Bazley's projection for a perturbed oscillator in two dimensions

(a) A particle in two dimensions has H = −∇² + V with V = V₀ + P, V₀ = r²/4 and P = 1/(2(r² + 4)) (ħ²/2m = 1). E₀ is its lowest energy with angular momentum ℓ = 2. Bound E₀ from below using only matrix elements of 1/P.
(b) As in (a), with V₀ = r².
(c) As in (a), with V₀ = 4r².

Bounds are rounded outwards (lower ones down, upper ones up). Gaps and percentages come from the rounded numbers as printed.

(a) Writing ψ = r²e^(2iθ)f(r) makes f a radial function in 6 dimensions, with ∇²f = f″ + 5f′/r and weight r⁵.

With V₀ alone the levels are eₙ = (1/2)(4n + 6), so E₀ ≥ 3. As P > 0, Cauchy–Schwarz gives P ≥ Σ|φᵢ⟩(M⁻¹)ᵢⱼ⟨φⱼ| over the first few eigenfunctions, with Mᵢⱼ = (φᵢ, φⱼ/P). This leaves all other levels unmoved. Here 1/P = 2r² + 8. In units of ‖φ₀‖², integrals are averages over e^(−r²/2), with ⟨rⁿ⁺²⟩/⟨rⁿ⟩ = n + 6.

Start with φ₀ = e^(−r²/4):
  M₀₀ = ⟨8 + 2r²⟩ = 8 + 12 = 20
The lowest level moves to 3 + 1/20 = 61/20, which is under e₁ = 5 and so bounds E₀.

Add φ₁ = (1 − r²/6)e^(−r²/4), of energy 5 and squared norm 1/3:
  M₀₁ = ⟨8 + 2r²/3 − r⁴/3⟩ = 8 + 4 − 16 = −4
  M₁₁ = ⟨8 − 2r²/3 − 4r⁴/9 + r⁶/18⟩ = 8 − 4 − 64/3 + 80/3 = 28/3
On this span the operator is diag(e) + M⁻¹diag(‖φ‖²) = [[391/128, 1/128], [3/128, 645/128]]. Its characteristic equation 512E² − 4144E + 7881 = 0 has no root below 3.05459, which is under e₂ = 7 and so bounds E₀.

Add φ₂ = (1 − r²/3 + r⁴/48)e^(−r²/4), of energy 7 and squared norm 1/6:
  M₀₂ = ⟨8 − 2r²/3 − r⁴/2 + r⁶/24⟩ = 8 − 4 − 24 + 20 = 0
  M₁₂ = ⟨8 − 2r² − 7r⁴/18 + r⁶/8 − r⁸/144⟩ = 8 − 12 − 56/3 + 60 − 40 = −8/3
  M₂₂ = ⟨8 − 10r²/3 − r⁴/9 + 7r⁶/36 − 7r⁸/288 + r¹⁰/1152⟩ = 8 − 20 − 16/3 + 280/3 − 140 + 70 = 6
On this span the operator is diag(e) + M⁻¹diag(‖φ‖²) = [[3031/992, 9/992, 1/496], [27/992, 5005/992, 5/496], [3/248, 5/248, 218/31]]. Its characteristic equation 15872E³ − 240192E² + 1148852E − 1720613 = 0 has no root below 3.05531, which is under e₃ = 9 and so bounds E₀.

Upper bound. Take f = (4 + r²)φ with φ = e^(−r²/3), where the prefactor cancels the denominator of P. Averaging over the normalized φ², ⟨rⁿ⁺²⟩/⟨rⁿ⟩ = 3(n + 6)/4, so ⟨r²⟩ = 9/2, ⟨r⁴⟩ = 27 and ⟨r⁶⟩ = 405/2. Then
  norm = ⟨r⁴ + 8r² + 16⟩ = 27 + 36 + 16 = 79
  kinetic = ⟨4r⁶/9 + 8r⁴/9 + 4r²/9⟩ = 90 + 24 + 2 = 116
  potential = ⟨r⁶/4 + 2r⁴ + 9r²/2 + 2⟩ = 405/8 + 54 + 81/4 + 2 = 1015/8
and E₀ ≤ (116 + 1015/8)/79 = 1943/632 < 3.07437.

So 3.05531 ≤ E₀ ≤ 3.07437, a gap of 34% of the shift that P causes (0.0555). Numerically (uncertified) E₀ ≈ 3.055519. On the same scale the lower bounds 3.00000, 3.05000, 3.05459 and 3.05531 miss it by 100%, 9.9%, 1.7% and 0.38%, and the upper by 34%.

(b) With V₀ alone the levels are eₙ = 4n + 6, so E₀ ≥ 6. Here 1/P = 2r² + 8. In units of ‖φ₀‖², integrals are averages over e^(−r²), with ⟨rⁿ⁺²⟩/⟨rⁿ⟩ = (n + 6)/2.

Start with φ₀ = e^(−r²/2):
  M₀₀ = ⟨8 + 2r²⟩ = 8 + 6 = 14
The lowest level moves to 6 + 1/14 = 85/14, which is under e₁ = 10 and so bounds E₀.

Add φ₁ = (1 − r²/3)e^(−r²/2), of energy 10 and squared norm 1/3:
  M₀₁ = ⟨8 − 2r²/3 − 2r⁴/3⟩ = 8 − 2 − 8 = −2
  M₁₁ = ⟨8 − 10r²/3 − 4r⁴/9 + 2r⁶/9⟩ = 8 − 10 − 16/3 + 40/3 = 6
On this span the operator is diag(e) + M⁻¹diag(‖φ‖²) = [[243/40, 1/120], [1/40, 1207/120]]. Its characteristic equation 240E² − 3872E + 14665 = 0 has no root below 6.07494, which is under e₂ = 14 and so bounds E₀.

Add φ₂ = (1 − 2r²/3 + r⁴/12)e^(−r²/2), of energy 14 and squared norm 1/6:
  M₀₂ = ⟨8 − 10r²/3 − 2r⁴/3 + r⁶/6⟩ = 8 − 10 − 8 + 10 = 0
  M₁₂ = ⟨8 − 6r² + 4r⁴/9 + 7r⁶/18 − r⁸/18⟩ = 8 − 18 + 16/3 + 70/3 − 20 = −4/3
  M₂₂ = ⟨8 − 26r²/3 + 20r⁴/9 + r⁶/3 − r⁸/6 + r¹⁰/72⟩ = 8 − 26 + 80/3 + 20 − 60 + 35 = 11/3
On this span the operator is diag(e) + M⁻¹diag(‖φ‖²) = [[7339/1208, 11/1208, 1/604], [33/1208, 12157/1208, 7/604], [3/302, 7/302, 4243/302]]. Its characteristic equation 4832E³ − 145872E² + 1391078E − 4150685 = 0 has no root below 6.07526, which is under e₃ = 18 and so bounds E₀.

Upper bound. Take f = (4 + r²)φ with φ = e^(−5r²/8), where the prefactor cancels the denominator of P. Averaging over the normalized φ², ⟨rⁿ⁺²⟩/⟨rⁿ⟩ = 2(n + 6)/5, so ⟨r²⟩ = 12/5, ⟨r⁴⟩ = 192/25 and ⟨r⁶⟩ = 768/25. Then
  norm = ⟨r⁴ + 8r² + 16⟩ = 192/25 + 96/5 + 16 = 1072/25
  kinetic = ⟨25r⁶/16 + 15r⁴/2 + 9r²⟩ = 48 + 288/5 + 108/5 = 636/5
  potential = ⟨r⁶ + 8r⁴ + 33r²/2 + 2⟩ = 768/25 + 1536/25 + 198/5 + 2 = 3344/25
and E₀ ≤ (636/5 + 3344/25)/(1072/25) = 1631/268 < 6.08583.

So 6.07526 ≤ E₀ ≤ 6.08583, a gap of 14% of the shift that P causes (0.0753). Numerically (uncertified) E₀ ≈ 6.075316. On the same scale the lower bounds 6.00000, 6.07142, 6.07494 and 6.07526 miss it by 100%, 5.2%, 0.50% and 0.074%, and the upper by 14%.

(c) With V₀ alone the levels are eₙ = 2(4n + 6), so E₀ ≥ 12. Here 1/P = 2r² + 8. In units of ‖φ₀‖², integrals are averages over e^(−2r²), with ⟨rⁿ⁺²⟩/⟨rⁿ⟩ = (n + 6)/4.

Start with φ₀ = e^(−r²):
  M₀₀ = ⟨8 + 2r²⟩ = 8 + 3 = 11
The lowest level moves to 12 + 1/11 = 133/11, which is under e₁ = 20 and so bounds E₀.

Add φ₁ = (1 − 2r²/3)e^(−r²), of energy 20 and squared norm 1/3:
  M₀₁ = ⟨8 − 10r²/3 − 4r⁴/3⟩ = 8 − 5 − 4 = −1
  M₁₁ = ⟨8 − 26r²/3 + 8r⁴/9 + 8r⁶/9⟩ = 8 − 13 + 8/3 + 20/3 = 13/3
On this span the operator is diag(e) + M⁻¹diag(‖φ‖²) = [[1693/140, 1/140], [3/140, 2811/140]]. Its characteristic equation 140E² − 4504E + 33993 = 0 has no root below 12.09283, which is under e₂ = 28 and so bounds E₀.

Upper bound. Take f = (4 + r²)φ with φ = e^(−7r²/6), where the prefactor cancels the denominator of P. Averaging over the normalized φ², ⟨rⁿ⁺²⟩/⟨rⁿ⟩ = 3(n + 6)/14, so ⟨r²⟩ = 9/7, ⟨r⁴⟩ = 108/49 and ⟨r⁶⟩ = 1620/343. Then
  norm = ⟨r⁴ + 8r² + 16⟩ = 108/49 + 72/7 + 16 = 1396/49
  kinetic = ⟨49r⁶/9 + 308r⁴/9 + 484r²/9⟩ = 180/7 + 528/7 + 484/7 = 1192/7
  potential = ⟨4r⁶ + 32r⁴ + 129r²/2 + 2⟩ = 6480/343 + 3456/49 + 1161/14 + 2 = 119605/686
and E₀ ≤ (1192/7 + 119605/686)/(1396/49) < 12.09686.

So 12.09283 ≤ E₀ ≤ 12.09686, a gap of 4.3% of the shift that P causes (0.0929). Numerically (uncertified) E₀ ≈ 12.092927. On the same scale the lower bounds 12.00000, 12.09090 and 12.09283 miss it by 100%, 2.2% and 0.10%, and the upper by 4.2%.